Weighted cluster bounds for the extended Hubbard model on the square-kagome lattice at n = 1

Spin-½ electrons move on an infinite two-dimensional lattice with sites A, B, C, D, E and F in each cell. Each cell's bonds, with the far end's cell offset in brackets, are of two types:
  α: A–B, A–C, B–D, C–D
  β: A–E, A–F, B–E, C–F, E–C(1,0), E–D(1,0), F–B(0,1), F–D(0,1)
Each site has four bonds.

  H = Σ_bonds [−t T_ij + V q_i q_j] + Σ_sites (U/2) q_i²,

with T_ij = Σ_σ (c†_iσ c_jσ + h.c.) and q_i = n_i − 1. Here t = 1, V = −0.5 and U = 10. There is n = 1 electron per site, and e is the ground-state energy per site. How well do clusters of 2 to 8 sites bound e from below?

Bounds are rounded outwards (lower ones down, upper ones up). Unless stated otherwise, gaps and percentages come from the printed numbers.

Single bonds. Sharing each site's terms equally among its bonds writes H as a sum of two-site operators h.
  α, 4 per cell (1 = A, 2 = B): h = −T_12 − 0.5 q_1 q_2 + 1.25(q_1² + q_2²). Its covalent and even ionic singlets form [[0, −2], [−2, 3]]. With N = 0 to 4 electrons the lowest levels are 2, 0.25, −1, 0.25 and 2.
  β, 8 per cell (1 = A, 2 = E): the same h as α.
The minima add, so e ≥ [4 × (−1) + 8 × (−1)]/6 = −2.0000.

Upper bounds come from trial states. Uncorrelated sites, filled at random so as to minimize just the on-site terms, have energy 0. A Hartree–Fock state (local spins up to 0.47, hardly any net spin) gives e ≤ −0.2833. Separate strips holding 11/12 of the bonds, in matrix-product states of bond dimension 120, give e ≤ −0.3296. A gap is the distance from a lower bound to −0.3296, relative to the energy 0.3296 gained over the uncorrelated sites.

Anderson's clusters. Averaging a ground state over the lattice's symmetries keeps its energy and gives equivalent terms equal means. The equivalent sites are A ~ B ~ C ~ D and E ~ F. So if a cluster operator h has the same total coefficient, for each type of term, as one cell of H − μ Σ q_i, then 6e = ⟨h⟩, which is at least the lowest level λ of h over all sectors of particle number and Sᶻ. Each bound has its own best μ, and a cluster's means refer to a mixture of the lowest states of h with the right density. The table gives the lower bound on e when each total is shared equally, and when the shares are optimized. Sites are named by position, so B10 is site B of cell (1,0).
row | sites | shape | bonds | largest sector | equal weights | optimized | gap | seconds
(a) | A00 B00 E00 | triangle | 1α 2β | 9 | −0.6631 | −0.6631 | 101% | <0.1
(b) | A00 B00 C00 E00 | triangle, one dangling site | 2α 2β | 36 | −0.8938 | −0.6597 | 100% | 0.2
(c) | A00 B00 C00 D00 E00 | triangle, 4-ring | 4α 2β | 100 | −0.9058 | −0.6574 | 99% | 0.3
(d) | A00 B00 C00 E00 F00 | two triangles | 2α 4β | 100 | −0.5900 | −0.5234 | 59% | 0.2
(e) | A00 B00 C00 D00 E00 F00 | two triangles, 4-ring | 4α 4β | 400 | −0.7364 | −0.5229 | 59% | 0.6
(f) | E01 F10 A11 B11 C11 D11 E11 | three triangles, 4-ring | 4α 6β | 1225 | −0.5603 | −0.4921 | 49% | 1
(g) | E01 F10 A11 B11 C11 D11 E11 F11 | four triangles, 4-ring | 4α 8β | 4900 | −0.4775 | −0.4775 | 45% | 2
With equal weights (b), (c) and (e) each lose to some smaller cluster.

Number the sites as listed, from 1. Row (b) has bonds α 12 13, β 14 24. Its optimized weights, at μ = 1.53, round to
  h = −3.94 T_12 − 0.06 T_13 − 4.06 T_14 − 3.94 T_24 + 16.02 q_1² + 3.78 q_2² + 0.2 q_3² + 10 q_4² − 8.22 q_1 q_2 + 6.22 q_1 q_3 + 3.49 q_1 q_4 − 7.49 q_2 q_4 − 3.31 q_1 − 2.72 q_2 − 0.09 q_3 − 3.06 q_4.
With 0, 1, 2, … electrons the lowest levels are about 33.18, 10.32, −0.08, −3.952, −3.958, −3.955, −2.42, −0.92, 14.82. The proved minimum gives e ≥ −3.9584/6 ≥ −0.6598. A separate certificate, not shown, has less rounded coefficients, and its own minimum over all particle numbers gives −0.6597.

Row (c) has bonds α 12 13 24 34, β 15 25. Its optimized weights, at μ = 0.89, round to
  h = −3.95 T_12 − 0.05(T_13 + T_24)/2 − 8(T_15 + T_25)/2 + 19.83(q_1² + q_2²)/2 + 0.17(q_3² + q_4²)/2 + 10 q_5² − 10.43 q_1 q_2 + 8.46(q_1 q_3 + q_2 q_4)/2 − 0.03 q_3 q_4 − 4(q_1 q_5 + q_2 q_5)/2 − 3.41(q_1 + q_2)/2 − 0.15(q_3 + q_4)/2 − 1.78 q_5.
The levels are about 29.34, 16.10, 3.06, −3.939, −3.937, −3.945, −3.942, −3.88, 2.69, 11.55, 18.66. The proved minimum gives e ≥ −3.9446/6 ≥ −0.6575. A separate certificate with less rounded coefficients gives −0.6574.

Row (d) has bonds α 12 13, β 14 15 24 35. Its optimized weights, at μ = 0.31, round to
  h = −4(T_12 + T_13)/2 − 3.95(T_14 + T_15)/2 − 4.05(T_24 + T_35)/2 + 16.45 q_1² + 3.55(q_2² + q_3²)/2 + 10(q_4² + q_5²)/2 − 2(q_1 q_2 + q_1 q_3)/2 + 10.39(q_1 q_4 + q_1 q_5)/2 − 14.39(q_2 q_4 + q_3 q_5)/2 − 0.43 q_1 − 0.81(q_2 + q_3)/2 − 0.62(q_4 + q_5)/2.
The levels are about 25.86, −0.05, −2.52, −2.46, −3.141, −3.140, −2.76, −3.129, −2.47, −2.83, 22.14. The proved minimum gives e ≥ −3.1411/6 ≥ −0.5236. A separate certificate with less rounded coefficients gives −0.5234.

Row (f) has bonds α 34 35 46 56, β 15 16 24 26 37 47. In its certificate, at μ = 0.35, h is the sum over rows of the coefficient times the average of the operators.
operators | equal share | mean at equal shares (uncertified) | optimized coefficient, rounded
T_ij on α bonds, total −4:
  T_34, T_56 | 1/2 | 0.20 | −1.76
  T_35 | 1/4 | 0.62 | −0.1
  T_46 | 1/4 | 0.22 | −2.14
T_ij on β bonds, total −8:
  T_15, T_37 | 1/3 | 0.53 | −1.56
  T_16, T_47 | 1/3 | 0.80 | −2.27
  T_24, T_26 | 1/3 | 0.67 | −4.17
q_i² on A, B, C and D, total 20:
  q_3², q_5² | 1/2 | 0.08 | 0.98
  q_4², q_6² | 1/2 | 0.12 | 19.02
q_i² on E and F, total 10:
  q_1², q_7² | 2/3 | 0.10 | 4.99
  q_2² | 1/3 | 0.10 | 5.01
q_i q_j on α bonds, total −2:
  q_3 q_4, q_5 q_6 | 1/2 | −0.01 | −0.49
  q_3 q_5 | 1/4 | −0.03 | −0.7
  q_4 q_6 | 1/4 | −0.01 | −0.81
q_i q_j on β bonds, total −4:
  q_1 q_5, q_3 q_7 | 1/3 | −0.03 | −5.1
  q_1 q_6, q_4 q_7 | 1/3 | −0.05 | 4.42
  q_2 q_4, q_2 q_6 | 1/3 | −0.04 | −3.32
q_i on A, B, C and D, total −1.4:
  q_3, q_5 | 1/2 | 0.01 | −0.38
  q_4, q_6 | 1/2 | −0.01 | −1.02
q_i on E and F, total −0.7:
  q_1, q_7 | 2/3 | 0.001 | −0.14
  q_2 | 1/3 | −0.002 | −0.56
The levels are about 26.10, 13.43, 3.07, −1.42, −2.18, −2.75, −2.955, −2.953, −2.71, −2.90, −2.949, −2.27, 2.22, 11.07, 21.90. The proved minimum gives e ≥ −2.9546/6 ≥ −0.4925. A separate certificate with less rounded coefficients gives −0.4921. Equal weights let ⟨T_35⟩ exceed ⟨T_34⟩ by 0.42, and the optimum brings both to about 0.22.

Reweighting (f) gains 0.0682, or 30% of its gap at equal weights. By the unrounded bounds of separate runs, reweighting only T_ij gives 20% of that gain, only q_i q_j gives 7%, only q_i² gives 6% and only q_i gives 2%. Reweighting all but T_ij gives 41%, all but q_i q_j gives 90%, all but q_i² gives 24% and all but q_i gives 99%.

The gap 0.1625 of (f) splits among the terms of H by the difference of their uncertified means:
term | coefficient per site | mean in the bound | in the best trial state | part of the gap
T_ij on α bonds | −2/3 | 0.2164 | 0.3532 | −0.091
T_ij on β bonds | −4/3 | 0.6424 | 0.3092 | 0.444
q_i² on A, B, C and D | 10/3 | 0.0957 | 0.0618 | −0.113
q_i² on E and F | 5/3 | 0.0973 | 0.0588 | −0.064
q_i q_j on α bonds | −1/3 | −0.0096 | −0.0153 | 0.002
q_i q_j on β bonds | −2/3 | −0.0364 | −0.0135 | −0.015

Result: −0.4775 ≤ e ≤ −0.3296, a gap of 45%. The lower bound comes from row (g), by a separate certificate that is not shown. The best mean-field energy found, −0.2833, is too high by 0.0463 to 0.1942.